Temple and Lehmann bounds for a Molière-type screened nucleus in the s wave

In the continuum in three dimensions, H = −½∇² + V(r) in atomic units, with V(r) = −12(0.35e^(−r) + 0.55e^(−4r) + 0.1e^(−20r))/r. Bound the lowest level E with ℓ = 0, using N-term polynomials in r times r e^(−10r) or in r² times r e^(−35r²) as reduced radial functions. Errors are relative to the binding energy.

Bounds are rounded outwards (lower ones down, upper ones up), and Temple's parameter ρ is rounded down. Errors and the gap come from the printed numbers.

Temple's bound, E ≥ ⟨H⟩ − σ²/(ρ − ⟨H⟩) with σ² = ⟨H²⟩ − ⟨H⟩², follows from (H − E)(H − ρ) ≥ 0. It needs a ρ above ⟨H⟩ and no higher than the rest of this sector's spectrum. Interval arithmetic shows V ≥ −6.65 − 5.88/sinh²(7r) − 251.0662 sech²(7r). That Pöschl–Teller potential, a constant plus ½[α²s(s − 1)/sinh²(αr) − α²b(b + 1) sech²(αr)] with α = 7, s = 0.6 and b = 2.74, adds ½[−α²(b − s − 2n)²] to that constant for n nodes. It therefore has its second level at −6.65 + ½[−(7·0.14)²] ≈ −7.13, so take ρ = −8. For reference, node counting gives −37.4357089 < E < −37.4357088. The tables give the N-term Ritz upper bound, that state's variance and Temple bound, and Lehmann's lower bound. Brackets give errors from the middle of the node count's interval.

For u = r e^(−10r), Hu/u = 10/r − 50 − 4.2e^(−r)/r − 6.6e^(−4r)/r − 1.2e^(−20r)/r. ⟨1/r⟩ = 10, ⟨e^(−r)/r⟩ = 4000/441 ≈ 9.070295, ⟨e^(−4r)/r⟩ = 125/18 ≈ 6.944444 and ⟨e^(−20r)/r⟩ = 5/2 = 2.5, so ⟨H⟩ ≈ −36.9286. The square is 100/r² − 1000/r + 2500 − 84e^(−r)/r² + 420e^(−r)/r + 17.64e^(−2r)/r² − 132e^(−4r)/r² + 660e^(−4r)/r + 55.44e^(−5r)/r² + 43.56e^(−8r)/r² − 24e^(−20r)/r² + 120e^(−20r)/r + 10.08e^(−21r)/r² + 15.84e^(−24r)/r² + 1.44e^(−40r)/r², so ⟨H²⟩ ≈ 20000.0 − 10000.0 + 2500.0 − 16000.0 + 3809.5 + 3207.3 − 22000.0 + 4583.3 + 8870.4 + 6222.9 − 2400.0 + 300.0 + 983.4 + 1440.0 + 96.0 ≈ 1612.8 and σ² ≈ 249.1. Temple subtracts 249.1/28.93 ≈ 8.610.
With u normalized and ru added, the matrices of 1, H and H² are S ≈ [[1, 0.15], [0.15, 0.03]], H ≈ [[−36.9286, −5.09756], [−5.09756, −0.506983]] and G ≈ [[1612.8, 328.058], [328.058, 105.877]]. From the unrounded entries, Ritz's equation is λ² + 11.40954λ − 968.3973 ≈ 0. Lehmann's bound, the best Temple bound in the span, is the root below ρ of det(G − ρH − λ(H − ρS)), here λ² − 141.6653λ − 6910.973 ≈ 0.
N | Ritz | its σ² | its Temple bound | Lehmann
1 | −36.92 (1.4%) | 249 | −45.6 (22%) | −45.6 (22%)
2 | −37.342 (0.25%) | 85.6 | −40.3 (7.7%) | −38.39 (2.5%)
3 | −37.425 (0.029%) | 17.5 | −38.02 (1.6%) | −37.57 (0.36%)
4 | −37.4338 (0.0051%) | 4.51 | −37.59 (0.41%) | −37.466 (0.081%)
6 | −37.435613 (0.00026%) | 0.378 | −37.449 (0.036%) | −37.4376 (0.0051%)
8 | −37.4357021 (0.000018%) | 0.0368 | −37.4370 (0.0034%) | −37.43586 (0.00040%)
At N = 8 (90 ms), the Ritz state's innermost 1% of probability carries 89% of σ², and its outermost 1% carries 1%. The node count's ρ = −1.5 would take Lehmann's bound to −37.435801 (0.00025%).

For u = r e^(−35r²), Hu/u = 105 − 2450r² − 4.2e^(−r)/r − 6.6e^(−4r)/r − 1.2e^(−20r)/r. ⟨r²⟩ = 3/140 ≈ 0.0214286, ⟨e^(−r)/r⟩ ≈ 8.50471, ⟨e^(−4r)/r⟩ ≈ 6.32646 and ⟨e^(−20r)/r⟩ ≈ 1.84891, so ⟨H⟩ ≈ −27.1932. The square is 11025 − 514500r² + 6002500r⁴ − 882e^(−r)/r + 20580r e^(−r) + 17.64e^(−2r)/r² − 1386e^(−4r)/r + 32340r e^(−4r) + 55.44e^(−5r)/r² + 43.56e^(−8r)/r² − 252e^(−20r)/r + 5880r e^(−20r) + 10.08e^(−21r)/r² + 15.84e^(−24r)/r² + 1.44e^(−40r)/r², so ⟨H²⟩ ≈ 11025.00 − 11025.00 + 4593.75 − 7501.16 + 2371.73 + 2168.88 − 8768.48 + 2370.46 + 5708.04 + 3824.29 − 465.93 + 58.32 + 517.60 + 737.75 + 44.20 ≈ 5659.5 and σ² ≈ 4920.0. Temple subtracts 4920.0/19.193 ≈ 256.3.
Adding r²u gives S ≈ [[1, 0.0214286], [0.0214286, 0.000765306]], H ≈ [[−27.1932, −0.604695], [−0.604695, 0.00421287]] and G ≈ [[5659.45, 48.7492], [48.7492, 2.94469]]. From the unrounded entries, Ritz's equation is λ² − 30.4365λ − 1568.71 ≈ 0. Lehmann's is λ² + 96.1698λ − 36986.3 ≈ 0.
N | Ritz | its σ² | its Temple bound | Lehmann
1 | −27.19 (27%) | 4920 | −284 (659%) | −284 (659%)
2 | −27.21 (27%) | 4797 | −277 (640%) | −247 (560%)
3 | −32.92 (12%) | 4636 | −219 (485%) | −164 (338%)
4 | −33.0 (12%) | 4840 | −227 (506%) | −158 (322%)
6 | −34.76 (7.1%) | 4900 | −218 (482%) | −134.0 (258%)
8 | −35.5 (5.2%) | 4890 | −214 (472%) | −122.7 (228%)
At N = 8 (1.6 s), the Ritz state's innermost 1% of probability carries 82% of σ², and its outermost 1% carries 1%.

With ρ = −8, the tables give at best −37.43586 ≤ E ≤ −37.4357021, a gap of 0.00042%.